Choosing N-representability conditions beyond P, Q and G: 8 electrons in 8 orbitals of triplet N-methylformamide with its C1–H7 bond stretched to 2.45 Å

Triplet N-methylformamide (C₂H₅NO, SMILES CNC=O, with its heavy atoms numbered from the left), with its C1–H7 bond stretched from 1.09 to 2.45 Å. Bond lengths in Å: C1–N 1.45; C1–H6 1.09. We keep 8 electrons in 8 localized ROHF/cc-pVDZ orbitals of the triplet, and freeze the other 24. Filled in the mean field: 1 = σ(C1–N), 2 = σ(C1–H6), 3 = σ(C1–H7). Half filled: 4 = p(O), 5 = sp(C3). Empty: 6 = σ*(C1–H7), 7 = σ*(C1–H6), 8 = σ*(C1–N).

H = Σ h_pq E_pq + ½ Σ (pq|rs)(E_pq E_rs − δ_qr E_ps), where E_pq = a_p†a_q + b_p†b_q, and a and b annihilate up and down electrons. Our bounds are for this finite model, defined by these rounded integrals, with h_pq = h_qp, (pq|rs) = (qp|rs) = (rs|pq) and all others zero. Repulsion integrals under 15 were replaced by their mean field. All energies are in millihartree.
h11 = −3498, h22 = −3221, h33 = −2165, h44 = −2065, h55 = −1967, h66 = −2364, h77 = −2300, h88 = −2485, h12 = −140, h13 = −23, h14 = −6, h15 = −93, h17 = −53, h18 = −123, h23 = −36, h24 = 1, h25 = −1, h26 = −33, h27 = −267, h28 = −74, h34 = 19, h35 = −16, h36 = −516, h37 = −44, h38 = −52, h45 = 17, h46 = 4, h47 = −5, h48 = 2, h56 = −30, h57 = 2, h58 = −152, h67 = −6, h68 = 21, h78 = 12
(11|11) = 751, (11|22) = 402, (11|33) = 281, (11|44) = 211, (11|55) = 274, (11|66) = 374, (11|77) = 400, (11|88) = 670, (22|22) = 715, (22|33) = 292, (22|44) = 188, (22|55) = 194, (22|66) = 380, (22|77) = 642, (22|88) = 430, (33|33) = 408, (33|44) = 129, (33|55) = 146, (33|66) = 406, (33|77) = 286, (33|88) = 292, (44|44) = 753, (44|55) = 366, (44|66) = 148, (44|77) = 186, (44|88) = 204, (55|55) = 544, (55|66) = 174, (55|77) = 192, (55|88) = 266, (66|66) = 460, (66|77) = 372, (66|88) = 394, (77|77) = 632, (77|88) = 427, (88|88) = 657
(16|16) = 15, (18|18) = 164, (26|26) = 25, (27|27) = 153, (28|28) = 23, (36|36) = 155, (67|67) = 20, (68|68) = 24, (78|78) = 22
(11|12) = 19, (11|15) = 50, (11|18) = −60, (11|27) = 86, (11|28) = 37, (11|36) = 120, (11|38) = 26, (11|58) = 32, (11|67) = −18, (22|15) = 28, (22|17) = 27, (22|18) = 83, (22|36) = 131, (22|37) = 22, (22|58) = 34, (22|68) = −23, (33|15) = 20, (33|18) = 41, (33|23) = 15, (33|26) = 17, (33|27) = 47, (33|36) = −31, (33|56) = 15, (33|58) = 21, (44|15) = −16, (44|18) = −17, (44|34) = −19, (44|36) = 28, (44|58) = −22, (55|15) = −36, (55|18) = −33, (55|35) = 16, (55|36) = 34, (55|56) = −26, (55|58) = −39, (66|15) = 29, (66|18) = 62, (66|27) = 83, (66|36) = 34, (66|58) = 31, (77|15) = 30, (77|17) = 20, (77|18) = 84, (77|36) = 127, (77|37) = 19, (77|58) = 34, (77|68) = −17, (88|15) = 44, (88|18) = −34, (88|27) = 100, (88|28) = 26, (88|36) = 131, (88|38) = 21, (88|58) = 33
(12|28) = 15, (16|68) = 15, (17|78) = 16, (18|27) = 36, (18|36) = 37, (18|58) = 22, (23|26) = 18, (26|67) = 19, (27|36) = 42, (28|78) = 19

How cheaply can we bound the energy E of the lowest triplet to within 1? The variational 2-RDM (two-electron reduced density matrix) lower bound, or bootstrap, is a semidefinite program. Its unknowns are the one- and two-body moments (expectation values), and it minimizes ⟨H⟩ under conditions that the true state meets. The moments that it finds, the minimizer, need not be those of any state. They can be taken real, and averaged over spin rotations. For an open shell, averaging over rotations makes the program smaller but the bound weaker. We start with the sum rules ⟨N⟩ = 8, ⟨E_pq N⟩ = 8⟨E_pq⟩ and ⟨S²⟩ = 2, and with ⟨O†O⟩ ≥ 0 for every O that removes two electrons (the P condition), adds two (Q) or moves one (G). At each step we try further conditions, going on to larger ones, up to a limit, if none gains much. We shortlist them by their results, and from that list keep the cheapest that meets the target, or else the cheapest that gains at least two thirds as much as the best.

For orbital 1, say, α1 = a1†a1, β1 = b1†b1, α1′ = 1 − α1, n1 = E11, m1 = 2 − n1, S1 is its spin, and z1, s1 and d1 project on zero, single and double occupation. A configuration lists the number of electrons in each orbital. The upper bound comes from a truncated configuration-interaction (CI) trial state, here multireference CISD (up to two electrons moved from 22211000 or 22011200), at −13466.86. Its main configurations, with their weights rounded down, are 22211000 85.8%, 22011200 11.4%, 22111100 0.68%, 20211020 0.62%, 02211002 0.54%, 21111110 0.10%. We build several such states with the help of full CI, which is affordable here, and pick one with a small error. Full CI also guides the search, by showing how much is left to gain. Numbers are computed in floating point unless they are called proved. Proved bounds are rounded outwards. Unproved energies and gains can be off by 1 in their last digit, as we round them so that they add up. Working uses the printed numbers, an expectation value given without working uses the unrounded moments, and a 0 may be a small number rounded.

Step 1. P, Q and G give −13475.01, which leaves a gap of 8.15. We show a few of the moments, rounded, in units of 10⁻⁴. We mostly pick ones that differ a lot from the trial state's, or that a test below depends on.
moment | meaning | trial state | minimizer
d8 | σ*(C1–N) doubly occupied | 66 | 93
S3·S4 | spin correlation of σ(C1–H7) and p(O) | 4 | 570
S4·S6 | spin correlation of p(O) and σ*(C1–H7) | 0 | 532
S5·S6 | spin correlation of sp(C3) and σ*(C1–H7) | −7 | −271
S5·S8 | spin correlation of sp(C3) and σ*(C1–N) | 0 | −99
E51 | an electron from σ(C1–N) to sp(C3) | −45 | −101
E81² | a pair from σ(C1–N) to σ*(C1–N) | −1552 | −1772
Against the trial state, the minimizer changes the terms of H that move no electrons by +16.2. Among the others, it saves most on moving a pair from σ(C1–N) to σ*(C1–N) (−3.6), then an electron from σ(C1–N) to sp(C3) (−2.2), then a pair from σ(C1–H7) to σ*(C1–H7) (−2.0).

Erdahl's T1 condition is ⟨O†O + OO†⟩ ≥ 0 for any sum O of products of three annihilators. The three-body terms cancel. T2 is like T1, but for products of a creator followed by two annihilators. The negative eigenvalues of the whole T1 matrix, over spin orbitals, add up to −6734 in those units, with most weight on products of the orbitals 346 (22%), 356 (12%), 158 (6%) and 168 (5%). Those of T2 add up to −23909, led by 3†34 (6%), 4†36 (6%), 6†46 (6%) and 6†56 (3%).

To find the numbered tests, we scan thousands of simple inequalities at the minimizer, and pick a few that it breaks, favouring short ones with a large estimated gain. For contrast, we sometimes add one that it meets.

(1) The spin of σ*(C1–N) can't pair fully with σ(C1–N) and sp(C3) at once. They have spin j ≤ 1, and its product with a spin ½ is at least −(j + 1)/2. So S8·(S1 + S5) ≥ −s8.
⟨s8 + S1·S8 + S5·S8⟩ = 17 + (−7) + (−99) = −89, which is impossible. The trial state gives 6.2.

(2) X = α3′ + α4 − α6 takes integer values, so X(X − 1) ≥ 0.
⟨½X(X − 1)⟩ = ⟨α6 + α3′α4 − α3′α6 − α4α6⟩ = 1401 + 560 − 1342 − 935 = −316, which is impossible. The trial state gives 8.4.

(3) W = S5·S6 − 2 S4·S6 vanishes unless σ*(C1–H7) has an unpaired electron. If only orbital 5 has one too, W ≥ −¾, and if only 4 has, W ≥ −½. If both have, W is −¼ in the quartet and ¼ ± ½√7 in the doublets. So, rounding down, W ≥ −(9/8) s6.
⟨(9/8) s6 + S5·S6 − 2 S4·S6⟩ = (9/8)(252) + (−271) − 2(532) = −1051.5, which is impossible. The trial state gives 111.

T2′ extends T2 by letting each of its two squares add its own single annihilators, on any of the same orbitals, to O. Braces limit O to some orbitals. Three sets in braces give the orbitals for each of O's three factors. We can ask that a few orbitals have a positive reduced density matrix, with only the electron numbers and spins that the other orbitals can complete. Its higher moments are new unknowns, shared with any other condition on those orbitals.
A condition's cost is its number of Lagrange multipliers: one for an equation or inequality, and r(r + 1)/2 for each spin block with r rows, which makes 6304 for P, Q and G. Its least eigenvalue is that of its matrix at the current minimizer, in the moments' units, with a row for each distinct product of operators. Its gain is the rise in the bound when we add it and solve again. A density matrix has a row for each allowed state. Higher moments are chosen to make the least eigenvalue as large as possible, even where kept conditions share them.
To search for good orbitals for a type of condition, we estimate the gains of many choices, solve with up to three of the most promising, and list the best. Other candidates may just take the orbitals of a numbered test. In all we solve with 14 conditions, and list 11.
condition | cost | least eigenvalue | gain
(1) alone | 1 | – | 0.30
(3) alone | 1 | – | 0.28
(2) alone | 1 | – | 0.63
T1 on {1,5,8} | 37 | −71 | 1.07
T2′ on {4}†{6}{3,7} | 81 | −693 | 0.74
density matrix of {1,5,8} | 105 | −4.4 | 1.14
density matrix of {3,4,6} | 105 | −66 | 0.92
(3) for every choice of orbitals | 336 | – | 1.24
T2 on {3,4,6} | 423 | −764 | 0.84
T1 on {6,8}{1,4,5}{3,4,5} | 484 | −690 | 2.02
T2 on {3,4,5,6}†{3,5}{3,5,6} | 606 | −697 | 1.06
We keep T1 on {6,8}{1,4,5}{3,4,5}, and the gap falls to 6.13.

Step 2.
moment | meaning | trial state | minimizer
z2 | σ(C1–H6) empty | 74 | 99
S2·S4 | spin correlation of σ(C1–H6) and p(O) | 0 | 52
S3·S5 | spin correlation of σ(C1–H7) and sp(C3) | 7 | −57
S4·S7 | spin correlation of p(O) and σ*(C1–H6) | 0 | 47
E81² | a pair from σ(C1–N) to σ*(C1–N) | −1552 | −1706

The negative eigenvalues of T1 add up to −3726, led by 168 (8%), 267 (6%), 346 (5%) and 455 (4%). Those of T2 add up to −14707, led by 3†18 (3%), 4†36 (3%), 5†36 (2%) and 3†27 (2%).

(4) Let T = S1 + S2 + S3, the spin of σ(C1–N), σ(C1–H6) and σ(C1–H7), and X = s3 − s1 − s2. If just 3 is singly occupied, X = 1 and a spin is left over, so T² ≥ ¾. Otherwise X ≤ 0. So T² ≥ ¾X.
⟨T² − ¾X⟩ = ⟨(3/2) s1 + (3/2) s2 + 2 S1·S2 + 2 S1·S3 + 2 S2·S3⟩ = (3/2)(22) + (3/2)(29) + 2(−2) + 2(−3) + 2(−19) = 28.5, so it holds. The trial state gives 58.

(5) This tests the spins and occupations of σ(C1–H6), p(O) and σ*(C1–H6) with the T2 operators u = a4†a2a7, v = b4†a2b7 and w = b4†b2a7, writing (u,v) for ⟨u†v + vu†⟩.
(u,u) = ⟨α2α4′α7 + α2′α4α7′⟩ = ⟨α7 + α2′α4 − α2′α7 − α4α7⟩ = 106 + 41 − 102 − 68 = −23, which is already impossible
(v,v) = ⟨α2β4′β7 + α2′β4β7′⟩ = ⟨β7 + α2′β4 − α2′β7 − β4β7⟩ = 106 + 75 − 94 − 68 = 19
(w,w) = ⟨β2β4′α7 + β2′β4α7′⟩ = ⟨α7 + β2′β4 − β2′α7 − β4α7⟩ = 106 + 41 − 94 − 37 = 16
(u,v) = ⟨a4†b7†b4a7⟩ = −32
(u,w) = ⟨a2†b4†b2a4⟩ = −35
(v,w) = ⟨−a2†b7†b2a7⟩ = −8
For O = 2u + v + w, (O,O) = 4(−23) + 19 + 16 + 4(−32) + 4(−35) + 2(−8) = −341, which is impossible. The trial state gives 30.

(6) The spin of p(O) can couple to σ(C1–H6) only while that holds one electron, and S2·S4 is −¾ in a singlet and ¼ in a triplet. So S2·S4 ≤ ¼ s2.
⟨¼ s2 − S2·S4⟩ = ¼(29) − 52 ≈ −45, which is impossible. The trial state gives 7.

Doublet or quartet limits O to that spin.
We solve with 15 conditions, and list 11.
condition | cost | least eigenvalue | gain
(6) alone | 1 | – | 0.03
T1 on {1,6,8} | 37 | −14 | 0.17
T2 on {2,4} | 39 | −56 | 0.03
(6) for every choice of orbitals | 56 | – | 0.09
density matrix of {2,4,7} | 105 | −5.9 | 0.08
(5) for every choice of orbitals | 168 | – | 0.10
(4) for every choice of orbitals | 168 | – | 0.00
quartet T2 on {2,3,6}†{2,6,7}{3,6,7} | 171 | −34 | 0.31
T2′ on {2,3,6}†{2}{3,6} | 192 | −25 | 0.13
(3) for every choice of orbitals | 336 | – | 0.08
T1 on {2,7}{2,3,6,8}{3,6,7,8} | 573 | −38 | 1.01
The last addition has cut the gain of (3) for every choice of orbitals from 1.24 to 0.08. We keep T1 on {2,7}{2,3,6,8}{3,6,7,8}, and the gap falls to 5.12.

Step 3.
moment | meaning | trial state | minimizer
m1m3 | holes in σ(C1–N) times holes in σ(C1–H7) | 42 | 285
m1n6 | holes in σ(C1–N) times electrons in σ*(C1–H7) | 45 | 266
m1n8 | holes in σ(C1–N) times electrons in σ*(C1–N) | 268 | 343
E63² | a pair from σ(C1–H7) to σ*(C1–H7) | −6374 | −6477
E81² | a pair from σ(C1–N) to σ*(C1–N) | −1552 | −1708

The negative eigenvalues of T1 add up to −3089, led by 168 (10%), 346 (6%), 455 (4%) and 247 (4%). Those of T2 add up to −12088, led by 3†18 (3%), 4†36 (3%), 6†46 (3%) and 5†36 (2%).

(7) X = α6 + α8 − α1′ takes integer values, so X(X − 1) ≥ 0.
⟨½X(X − 1)⟩ = ⟨α1′ − α1′α6 − α1′α8 + α6α8⟩ = 95 − 68 − 89 + 47 = −15, which is impossible. The trial state gives 1.1.

We solve with 13 conditions, and list 8.
condition | cost | least eigenvalue | gain
(7) for every choice of orbitals | 56 | – | 0.07
density matrix of {1,6,8} | 105 | −1.2 | 0.43
quartet T2 on {1,2,3,5,6,8}†{1,8}{3,8} | 171 | −27 | 0.48
quartet T2 on {2,3,6}†{2,6,7}{3,6,7} | 171 | −4.1 | 0.01
T1 on {1,5,6,8} | 220 | −38 | 0.65
T2 on {1,3}†{1,3}{4,5,8} | 378 | −39 | 0.40
T2 on {1,3,8} | 423 | −26 | 0.23
T1 on {1,3,6}{3,6,8}{1,5,6,8} | 650 | −45 | 1.05
We keep T1 on {1,3,6}{3,6,8}{1,5,6,8}, and the gap falls to 4.07.

Step 4.
moment | meaning | trial state | minimizer
z2 | σ(C1–H6) empty | 74 | 91
S2·S4 | spin correlation of σ(C1–H6) and p(O) | 0 | 49
S4·S5 | spin correlation of p(O) and sp(C3) | 2495 | 2337
S4·S7 | spin correlation of p(O) and σ*(C1–H6) | 0 | 39
E81² | a pair from σ(C1–N) to σ*(C1–N) | −1552 | −1671
Against the trial state, the minimizer changes the terms of H that move no electrons by +10.0. Among the others, it saves most on moving a pair from σ(C1–N) to σ*(C1–N) (−2.0), then a pair from σ(C1–H6) to σ*(C1–H6) (−1.5), then an electron from sp(C3) to σ*(C1–H7) (−1.2).

The negative eigenvalues of T1 add up to −2709, led by 346 (10%), 257 (5%), 455 (5%) and 247 (5%). Those of T2 add up to −10208, led by 4†36 (4%), 6†46 (3%), 5†36 (3%) and 3†34 (2%).

(8) This tests the spins and occupations of σ(C1–H6), p(O) and σ*(C1–H6) with the T2′ operators u = b2†a2b4, v = b7†b4a7 and w = α2′a4.
(u,u) = ⟨α2β2′β4 + α2′β2β4′⟩ = ⟨α2′ − α2′β2′ − α2′β4 + β2′β4⟩ = 111 − 91 − 73 + 41 = −12, which is already impossible
(v,v) = ⟨β4α7β7′ + β4′α7′β7⟩ = ⟨β7 + β4α7 − β4β7 − α7β7⟩ = 99 + 35 − 61 − 80 = −7, which is already impossible
(w,w) = ⟨α2′α4 + α2′α4′⟩ = ⟨α2′⟩ = 111
(u,v) = ⟨a2†b7†b2a7⟩ = 11
(u,w) = ⟨−a2†b4†b2a4⟩ = 32
(v,w) = 0
For O = 4u − 3v − w, (O,O) = 16(−12) + 9(−7) + 111 − 24(11) − 8(32) + 6(0) = −664, which is impossible. The trial state gives 190.

(9) Let T = S2 + S7, the spin of σ(C1–H6) and σ*(C1–H6), and R = S − T. They must couple to spin 1, so T·S = ½(S² + T² − R²) is 0 if T² = 0, and otherwise has these ranges: T² = ¾, −½ to 1; T² = 2, −1 to 2. So 4 T² − 3 T·S ≥ 0.
⟨T²⟩ = ⟨¾ s2 + ¾ s7 + 2 S2·S7⟩ = ¾(40) + ¾(38) + 2(−16) = 26.5
⟨T·R⟩ = ⟨S1·S2 + S2·S3 + S2·S4 + S2·S5 + S2·S6 + S2·S8 + S1·S7 + S3·S7 + S4·S7 + S5·S7 + S6·S7 + S7·S8⟩ = −2 + (−14) + 49 + 33 + (−2) + (−3) + (−4) + 0 + 39 + 36 + (−4) + 3 = 131
With T·S = T² + T·R, ⟨4 T² − 3 T·S⟩ = ⟨T² − 3 T·R⟩ = 26.5 − 3(131) = −366.5, which is impossible. The trial state gives 41.

We solve with 29 conditions, and list 12. From a long list like this one we also drop some at random, but never the best of all.
condition | cost | least eigenvalue | gain
(9) alone | 1 | – | 0.08
(9) for every choice of orbitals | 28 | – | 0.08
density matrix of {2,4,7} | 105 | −5.2 | 0.07
T2′ on {2,7}†{4}{2,7} | 115 | −54 | 0.05
T2 on {3,5,6} | 423 | −61 | 0.11
T1 on {2,4,5,6,7} | 875 | −78 | 0.25
density matrices of {2,4,5,7} and {3,5,6,8} | 1886 | −1.9 | 0.56
T1 on {1,2,4,5,6,7} | 2695 | −83 | 0.35
T2′ on {3,5,6,8} | 2928 | −95 | 0.31
quartet T2 on {1,2,3,6,7,8} | 4095 | −22 | 0.56
T1 on {1,2,3,4,6,7,8} | 6958 | −120 | 0.98
T2′ on {2,3,4,5,6,8}†{2,6}{3,4,5,6,7} | 9741 | −188 | 0.58
We keep T1 on {1,2,3,4,6,7,8}, and the gap falls to 3.09.

Step 5.
moment | meaning | trial state | minimizer
z2 | σ(C1–H6) empty | 74 | 84
S2·S5 | spin correlation of σ(C1–H6) and sp(C3) | 0 | 37
S5·S7 | spin correlation of sp(C3) and σ*(C1–H6) | 0 | 32
E65 | an electron from sp(C3) to σ*(C1–H7) | 112 | 35
E81² | a pair from σ(C1–N) to σ*(C1–N) | −1552 | −1646

The negative eigenvalues of T1 add up to −927, led by 257 (13%), 356 (8%), 267 (8%) and 445 (6%). Those of T2 add up to −3472, led by 5†27 (4%), 5†36 (4%), 6†36 (3%) and 7†57 (3%).

(10) The spin of sp(C3) can couple to σ(C1–H6) only while that holds one electron. So S2·S5 ≤ ¼ s2.
⟨¼ s2 − S2·S5⟩ = ¼(37) − 37 = −27.75, which is impossible. The trial state gives 7. Mixing in 27.75/34.75 ≈ 80% of the trial state would repair it, so alone it can close at most that much of the gap.

We solve with 11 conditions, and list 10.
condition | cost | least eigenvalue | gain
(10) alone | 1 | – | 0.01
density matrix of {2,5} | 15 | −14 | 0.01
T2′ on {3,5,6,7}†{2,7}{4,6,7} | 1806 | −56 | 0.14
density matrices of {2,5,6,7} and {3,5,6,8} | 1886 | −1.6 | 0.57
T1 on {3,5,6,7}{3,5,6,8}{1,2,3,4,5,6} | 5971 | −54 | 0.52
T2′ on {2,3,4,5,6,8}†{2,6}{3,4,5,6,7} | 9741 | −80 | 0.39
quartet T2 on {1,2,3,4,6,7,8}†{1,2,6,7,8}{2,3,5,6,7,8} | 9870 | −12 | 0.22
all of T1 | 15792 | −58 | 0.96
T2′ on {2,4,5,6,7}†{2,3,5,6}{3,4,5,6,7} | 16513 | −107 | 0.52
T2 on {1,2,3,4,5,6,7}†{4,6,7}{2,3,5,6,7} | 20223 | −79 | 0.42
We keep all of T1, and the gap falls to 2.13.

Step 6.
moment | meaning | trial state | minimizer
m3 | holes in σ(C1–H7) | 2469 | 2551
n6 | electrons in σ*(C1–H7) | 2463 | 2542
s5 | sp(C3) singly occupied | 9982 | 9955
E72² | a pair from σ(C1–H6) to σ*(C1–H6) | −1664 | −1726
E81² | a pair from σ(C1–N) to σ*(C1–N) | −1552 | −1623

The negative eigenvalues of T2 add up to −620, led by 6†36 (11%), 5†36 (8%), 6†56 (6%) and 3†36 (6%).

condition | cost | least eigenvalue | gain
density matrices of {2,5,6,7} and {3,5,6,8} | 1886 | −1.0 | 0.23
T2 on {1,3,5,6,8} | 9150 | −60 | 0.26
T2′ on {1,2,3,5,6}†{1,3,6,7,8}{1,3,5,6,7,8} | 20805 | −81 | 0.60
quartet T2 | 25200 | −4.6 | 0.16
We keep T2′ on {1,2,3,5,6}†{1,3,6,7,8}{1,3,5,6,7,8}, and the gap falls to 1.53.

Step 7.
moment | meaning | trial state | minimizer
m3 | holes in σ(C1–H7) | 2469 | 2552
S3·S4 | spin correlation of σ(C1–H7) and p(O) | 4 | 22
S5·S6 | spin correlation of sp(C3) and σ*(C1–H7) | −7 | −59
E72² | a pair from σ(C1–H6) to σ*(C1–H6) | −1664 | −1723
E81² | a pair from σ(C1–N) to σ*(C1–N) | −1552 | −1607
Against the trial state, the minimizer changes the terms of H that move no electrons by +4.09. Among the others, it saves most on moving a pair from σ(C1–N) to σ*(C1–N) (−0.90), then a pair from σ(C1–H6) to σ*(C1–H6) (−0.90), then an electron from σ(C1–H7) to σ*(C1–H7) (−0.71).

The whole T1 matrix has hardly any negative part. The negative eigenvalues of T2 add up to −375, led by 6†36 (5%), 4†36 (5%), 7†27 (4%) and 8†18 (4%).

We solve with 6 conditions, and list 5.
condition | cost | least eigenvalue | gain
T1 on {1,2,3,4,5,6,7} | 6958 | 0.06 | 0.00
T2 on {1,3,5,6,8} | 9150 | −2.1 | 0.03
T2′ on {1,3,5,6,7,8}†{3,5,6,8}{1,2,3,5,6,8} | 24891 | −7.9 | 0.15
quartet T2 | 25200 | −3.1 | 0.11
T2′ on {1,2,3,6,7,8} | 30201 | −9.3 | 0.21
We keep T2′ on {1,3,5,6,7,8}†{3,5,6,8}{1,2,3,5,6,8}, and the gap falls to 1.38.

Step 8.
moment | meaning | trial state | minimizer
m3 | holes in σ(C1–H7) | 2469 | 2532
S3·S4 | spin correlation of σ(C1–H7) and p(O) | 4 | 17
S5·S6 | spin correlation of sp(C3) and σ*(C1–H7) | −7 | −21
E72² | a pair from σ(C1–H6) to σ*(C1–H6) | −1664 | −1722
E81² | a pair from σ(C1–N) to σ*(C1–N) | −1552 | −1606

The negative eigenvalues of T2 add up to −327, led by 7†27 (6%), 6†36 (6%), 4†36 (6%) and 3†36 (4%).

condition | cost | least eigenvalue | gain
T2 on {1,2,3,6,7} | 9150 | −2.9 | 0.02
T2′ on {1,2,3,6,7,8}†{1,2,3}{1,2,3,6,7,8} | 17853 | −4.0 | 0.08
T2′ on {1,2,3,6,7,8} | 30201 | −10 | 0.15
We keep T2′ on {1,2,3,6,7,8}, and the gap falls to 1.23.

We stop here, at our limit of eight steps.

These eight additions cost 100354, and fall short of the target. Leaving out each addition in turn would lose 0.00, 0.00, 0.00, 0.00, 0.45, 0.03, 0.09 and 0.15. For comparison, P, Q and G would leave 2.13 with all of T1 at a cost of 15792, or 0.76 with all of T2′ at a cost of 164856.

For the member of the multiplet with Sz = S, which S₊ annihilates, instead of the average over rotations, P, Q and G alone would cost 18200 and leave an energy gap of 4.09.

For the conditions that we kept, the Lagrange multipliers write H as a constant plus terms with nonnegative expectation values (a sum-of-squares certificate, too long to print). Rounding them and the trial state, checking in exact arithmetic and rounding the result outwards proves −13468.10 ≤ E ≤ −13466.85.
Evaluating the certificate in the trial state shows where the remaining gap is, rounded so as to add up: 0.09 in P, 0.04 in Q, 0.40 in G, 0.16 in all of T1, 0.12 in T2′ on {1,2,3,5,6}†{1,3,6,7,8}{1,3,5,6,7,8}, 0.16 in T2′ on {1,3,5,6,7,8}†{3,5,6,8}{1,2,3,5,6,8} and 0.26 in T2′ on {1,2,3,6,7,8}. The other conditions have under 0.01 each. Full CI gives −13467.47, so 0.61 of the gap is the trial state's own error.